Moment bounds for a tetrahedron of two-orbital ions with five electrons

The cluster has eight orbitals and five electrons, with model parameters in eV:
- ions A, B, C and D: orbitals a and b at ε = 0; U = 2, J = 0.3
Each atom has Σ εᵢnᵢ + U Σ nᵢ↑nᵢ↓, plus Kanamori's (U − 5J/2)nᵢnⱼ − 2J Sᵢ·Sⱼ + J(c†ᵢ↑c†ᵢ↓cⱼ↓cⱼ↑ + h.c.) for each pair of its orbitals. The hopping −t Σσ (c†ᵢσ cⱼσ + h.c.) has t = 0.8 for A(a)–B(a), B(a)–C(a), C(a)–D(a), A(a)–D(a), A(a)–C(a) and B(a)–D(a); t = 0.2 for A(b)–B(b), B(b)–C(b), C(b)–D(b), A(b)–D(b), A(b)–C(b) and B(b)–D(b).

E(S) is this finite model's lowest energy with total spin S, measured from 1.1 eV, the rounded minimum without hopping. Do high-degree operators on single atoms or bilinears between atoms give the better lower bound?

Bounds are rounded outwards (lower ones down, upper ones up, after a tiny safety margin that can shift even round values). Gaps and percentages come from the printed numbers.

Writing n(s) for n electrons with spin s, the interacting atoms have these lowest energies at and near their fillings:
- A, B, C and D: 0(0) at 0; 1(1/2) at 0; 2(0) at 1.7; 2(1) at 1.1; 3(1/2) at 4.5

Without hopping, a lowest state has 1(1/2) on A, 1(1/2) on B, 1(1/2) on C and 2(1) on D, at 1.1. With it, numerical eigenvectors give E(1/2) ≤ −4.3832, E(3/2) ≤ −3.9935 and E(5/2) ≤ −2.3999. For certified lower bounds we minimize ⟨H⟩ over symmetric moments that make ⟨X†Y⟩ positive semidefinite for X and Y in one list for the whole cluster, in a state annihilated by Σnᵢ − 5, by the total Sᶻ − S and S⁺, and by operators that lead to an impossible sector. The list always has 1, c, c† and the bilinears within each atom.

One route adds the bilinears between atoms, which gives the D, Q and G conditions. The other makes each interacting atom's density matrix positive, and adds the spin-½ parts of its cubic operators c†cc and quintic ones c†c†ccc, with adjoints, in which just one orbital, a hopping one, appears an odd number of times. For example, with A's orbitals numbered in order, the commutator of c₁↑ with that atom's energy is 2n₁↓c₁↑ + 1.1n₂↑c₁↑ + 1.4n₂↓c₁↑ − 0.3S⁻₂c₁↓ + 0.3c†₁↓c₂↓c₂↑. Spin dressing adds Sᶻc↑ + S⁻c↓, with an ion's spin and another atom's hopping electron.

constraints | moments for each S | seconds | E(1/2) ≥ | E(3/2) ≥ | E(5/2) ≥ | gap/|E(1/2)|
atomic density matrices | 51, 51, 51 | 0.3 | −5.801 | −5.001 | −2.4001 | 32%
those + cubic | 107, 107, 107 | 0.5 | −4.759 | −4.148 | −2.4001 | 8.6%
those + cubic + quintic | 227, 227, 227 | 1.2 | −4.539 | −4.0450 | −2.4001 | 3.6%
DQG | 116, 116, 116 | 0.7 | −4.511 | −4.0379 | −2.4001 | 2.9%
DQG + atomic density matrices | 121, 121, 121 | 0.7 | −4.511 | −4.0379 | −2.4001 | 2.9%
both routes | 281, 281, 281 | 2.3 | −4.4378 | −4.0127 | −2.4001 | 1.2%
both + spin dressing | 355, 355, 355 | 4.1 | −4.4343 | −4.0106 | −2.4001 | 1.2%

For the doublet, which hopping takes down to −4.38 eV, the two routes do about equally well. The trial states put the quartet 389.7 meV above the doublet, and the table proves at least 372.6 meV. These are some uncertified optimal moments for S = 1/2, each rounded on its own, where a hop is Σσ (c†c + h.c.).

mean of | first row | with cubic | DQG | last row | trial state, symmetrized
electrons in A(a) | 0.500 | 0.557 | 0.510 | 0.509 | 0.500
electrons in A(b) | 0.750 | 0.693 | 0.740 | 0.741 | 0.750
spin squared on A | 1.062 | 0.887 | 0.917 | 0.882 | 0.875
hop A(a)–B(a) | 1.000 | 0.943 | 0.939 | 0.942 | 0.957
hop A(b)–B(b) | 0.833 | 0.707 | 0.607 | 0.620 | 0.605
spin product of A and B | −0.292 | −0.233 | −0.243 | −0.231 | −0.229

Scaling every hopping changes the comparison as follows, leaving out S = 5/2 (within 1 meV throughout).

S | factor | E(S) ≤ | with cubic | gap | DQG | gap
1/2 | 0.25 | −0.7151 | −0.923 | 29% | −0.971 | 36%
1/2 | 0.5 | −1.8286 | −2.128 | 16% | −2.018 | 10%
1/2 | 2 | −9.8746 | −10.226 | 3.6% | −9.9500 | 0.76%
1/2 | 4 | −21.2418 | −21.503 | 1.2% | −21.2805 | 0.18%
3/2 | 0.25 | −0.6772 | −0.868 | 28% | −0.855 | 26%
3/2 | 0.5 | −1.6871 | −1.896 | 12% | −1.7738 | 5.1%
3/2 | 2 | −8.8693 | −8.9403 | 0.80% | −8.8949 | 0.29%
3/2 | 4 | −18.7995 | −18.8359 | 0.19% | −18.8138 | 0.076%